Testing the textbook uncertainty estimate for a linear-plus-cubic potential in three dimensions

(a) A particle in three dimensions has H = −∇² + V with V = 4r³ + r/2 (ħ²/2m = 1). E₀ is its lowest energy. The kinetic energy here is at least (9/4)/⟨r²⟩. Let C be the minimum over s > 0 of F = 9/(4s²) + V(s). Prove or refute the claim E₀ ≥ C.
(b) E₀ is its lowest energy with angular momentum ℓ = 1. The kinetic energy here is at least (25/4)/⟨r²⟩. Let C be the minimum over s > 0 of F = 25/(4s²) + V(s). The rest is as in (a).
(c) E₀ is its lowest energy with angular momentum ℓ = 3. The kinetic energy here is at least (81/4)/⟨r²⟩. Let C be the minimum over s > 0 of F = 81/(4s²) + V(s). The rest is as in (a).

Bounds, including those on C, are rounded outwards (lower ones down, upper ones up). Gaps and percentages come from the rounded numbers as printed.

(a) The ground state has no node, so work among radial states. Here ∇²ψ = ψ″ + 2ψ′/r, with weight r².

Jensen's inequality would settle it if V were convex in r², but r/2 is concave in it. Here F = 4s³ + s/2 + 9/(4s²), and
  s²(F − 59/10) = 4s⁵ + s³/2 − 59s²/10 + 9/4 = (s − 4/5)²(4s³ + 32s²/5 + 409s/50 + 523/250) + (s − 118/125)² + 1249/62500 ≥ 0
while F(4/5) = 256/125 + 2/5 + 225/64 = 47709/8000 < 5.964. So C is at most that, and at least 59/10 = 5.9.

For real W(r), integrating ‖ψ′ + Wψ‖² by parts gives H = A†A + U, with A = d/dr + W and U = V + div W − W², where div W = W′ + 2W/r (it is enough to treat ψ that vanish near r = 0). As A†A ≥ 0, E₀ ≥ inf U, and a number lies under U if the difference can be written with no negative term. With W = kr + b + a/r, U = 4r³ − k²r² + (1/2 − 2bk)r − 2ak − b² + 3k + (2b − 2ab)/r + (a − a²)/r², and inf U is largest near a = 0.0874, b = −0.379 and k = 2.67. For W = 14r/5 − 1/2 + 1/(8r),
  div W = 42/5 − 1/r + 1/(8r²) and W² = 196r²/25 − 14r/5 + 19/20 − 1/(8r) + 1/(64r²)
  U = 4r³ − 196r²/25 + 33r/10 + 149/20 − 7/(8r) + 7/(64r²)
  r²(U − 973/160) = 4r⁵ − 196r⁴/25 + 33r³/10 + 219r²/160 − 7r/8 + 7/64 = (r − 1/4)²[4r(r − 1)² + (54/25)(r − 43/48)² + 1/3200] + (13/200)(r − 1/8)² ≥ 0
so E₀ ≥ 973/160 > 6.081. That exceeds C, so the claim is true here.

Upper bound. The mean energy of any trial state is at least E₀. The state ψ = e^(−a²r²/2) has ⟨rⁿ⁺²⟩/⟨rⁿ⟩ = (n + 3)/(2a²) and ⟨r⟩ = 2/(√π·a), and kinetic energy 3a²/2. So ⟨H⟩ = 3a²/2 + 16/(√π·a³) + 1/(√π·a), which has a minimum near a = 1.57, and a = 8/5 gives E₀ ≤ 96/25 + 125/(32√π) + 5/(8√π) < 6.397.

So 6.081 ≤ E₀ ≤ 6.397, a gap of 5.0% of the zero-point energy. Numerically (uncertified) E₀ ≈ 6.3726. On the same scale the lower bound misses it by 4.6%, and the upper by 0.38%. C ≈ 5.9600 lies below the numerical E₀ by 6.5% of that scale.

(b) Writing ψ = rYf(r), with Y a spherical harmonic, makes f a radial function in 5 dimensions, with ∇²f = f″ + 4f′/r and weight r⁴.

Jensen's inequality would settle it if V were convex in r², but r/2 is concave in it. Here F = 4s³ + s/2 + 25/(4s²), and
  s²(F − 43/4) = 4s⁵ + s³/2 − 43s²/4 + 25/4 = (s − 1)²(4s³ + 8s² + 25s/2 + 25/4) ≥ 0
while F(1) = 4 + 1/2 + 25/4 = 43/4 = 10.75. So C is exactly that.

For real W(r), integrating ‖f′ + Wf‖² by parts gives H = A†A + U, with A = d/dr + W and U = V + div W − W², where div W = W′ + 4W/r (it is enough to treat f that vanish near r = 0). With W = kr + b + a/r, U = 4r³ − k²r² + (1/2 − 2bk)r − 2ak − b² + 5k + (4b − 2ab)/r + (3a − a²)/r², and inf U is largest near a = 0.321, b = −1.04 and k = 3.27. For W = 10r/3 − 13/12 + 1/(3r),
  div W = 50/3 − 13/(3r) + 1/r² and W² = 100r²/9 − 65r/9 + 163/48 − 13/(18r) + 1/(9r²)
  U = 4r³ − 100r²/9 + 139r/18 + 637/48 − 65/(18r) + 8/(9r²)
  r²(U − 11) = 4r⁵ − 100r⁴/9 + 139r³/18 + 109r²/48 − 65r/18 + 8/9 = (r − 5/4)²[(r − 1/2)²(4r + 8/9) + 2(r − 17/48)² + 1/32] + (275/1152)(r − 13/20)² ≥ 0
so E₀ ≥ 11. That exceeds C, so the claim is true here.

Upper bound. The state f = e^(−a²r²/2) has ⟨rⁿ⁺²⟩/⟨rⁿ⟩ = (n + 5)/(2a²) and ⟨r⟩ = 8/(3√π·a), and kinetic energy 5a²/2. So ⟨H⟩ = 5a²/2 + 32/(√π·a³) + 4/(3√π·a), which has a minimum near a = 1.62, and a = 8/5 gives E₀ ≤ 32/5 + 125/(16√π) + 5/(6√π) < 11.278.

So 11.000 ≤ E₀ ≤ 11.278, a gap of 2.5% of the height above the bottom of the well. Numerically (uncertified) E₀ ≈ 11.2492. On the same scale the lower bound misses it by 2.2%, and the upper by 0.26%. C = 10.75 lies below the numerical E₀ by 4.4% of that scale.

(c) Writing ψ = r³Yf(r), with Y a spherical harmonic, makes f a radial function in 9 dimensions, with ∇²f = f″ + 8f′/r and weight r⁸.

Jensen's inequality would settle it if V were convex in r², but r/2 is concave in it. Here F = 4s³ + s/2 + 81/(4s²), and
  s²(F − 213/10) = 4s⁵ + s³/2 − 213s²/10 + 81/4 = s(s − 5/4)²(4s² + 10s + 77/4) + (56/5)(s − 1375/1024)² + 7333/131072 ≥ 0
while F(5/4) = 125/16 + 5/8 + 324/25 = 8559/400 < 21.398. So C is at most that, and at least 213/10 = 21.3.

For real W(r), integrating ‖f′ + Wf‖² by parts gives H = A†A + U, with A = d/dr + W and U = V + div W − W², where div W = W′ + 8W/r (it is enough to treat f that vanish near r = 0). With W = kr + b + a/r, U = 4r³ − k²r² + (1/2 − 2bk)r − 2ak − b² + 9k + (8b − 2ab)/r + (7a − a²)/r², and inf U is largest near a = 0.818, b = −1.98 and k = 3.89. For W = 58r/15 − 2 + 13/(15r),
  div W = 174/5 − 16/r + 91/(15r²) and W² = 3364r²/225 − 232r/15 + 2408/225 − 52/(15r) + 169/(225r²)
  U = 4r³ − 3364r²/225 + 479r/30 + 5422/225 − 188/(15r) + 1196/(225r²)
  r²(U − 17719/810) = 4r⁵ − 3364r⁴/225 + 479r³/30 + 9001r²/4050 − 188r/15 + 1196/225 = (r − 4/3)²[4r(r − 1)² + (836/225)(r − 8869/10032)² + 29941/361152] + 4/729 ≥ 0
so E₀ ≥ 17719/810 > 21.875. That exceeds C, so the claim is true here.

Upper bound. The state f = e^(−a²r²/2) has ⟨rⁿ⁺²⟩/⟨rⁿ⟩ = (n + 9)/(2a²) and ⟨r⟩ = 128/(35√π·a), and kinetic energy 9a²/2. So ⟨H⟩ = 9a²/2 + 512/(7√π·a³) + 64/(35√π·a), which has a minimum near a = 1.70, and a = 17/10 gives E₀ ≤ 2601/200 + 512000/(34391√π) + 128/(119√π) < 22.012.

So 21.875 ≤ E₀ ≤ 22.012, a gap of 0.62% of the height above the bottom of the well. Numerically (uncertified) E₀ ≈ 21.9813. On the same scale the lower bound misses it by 0.48%, and the upper by 0.14%. C ≈ 21.3835 lies below the numerical E₀ by 2.7% of that scale.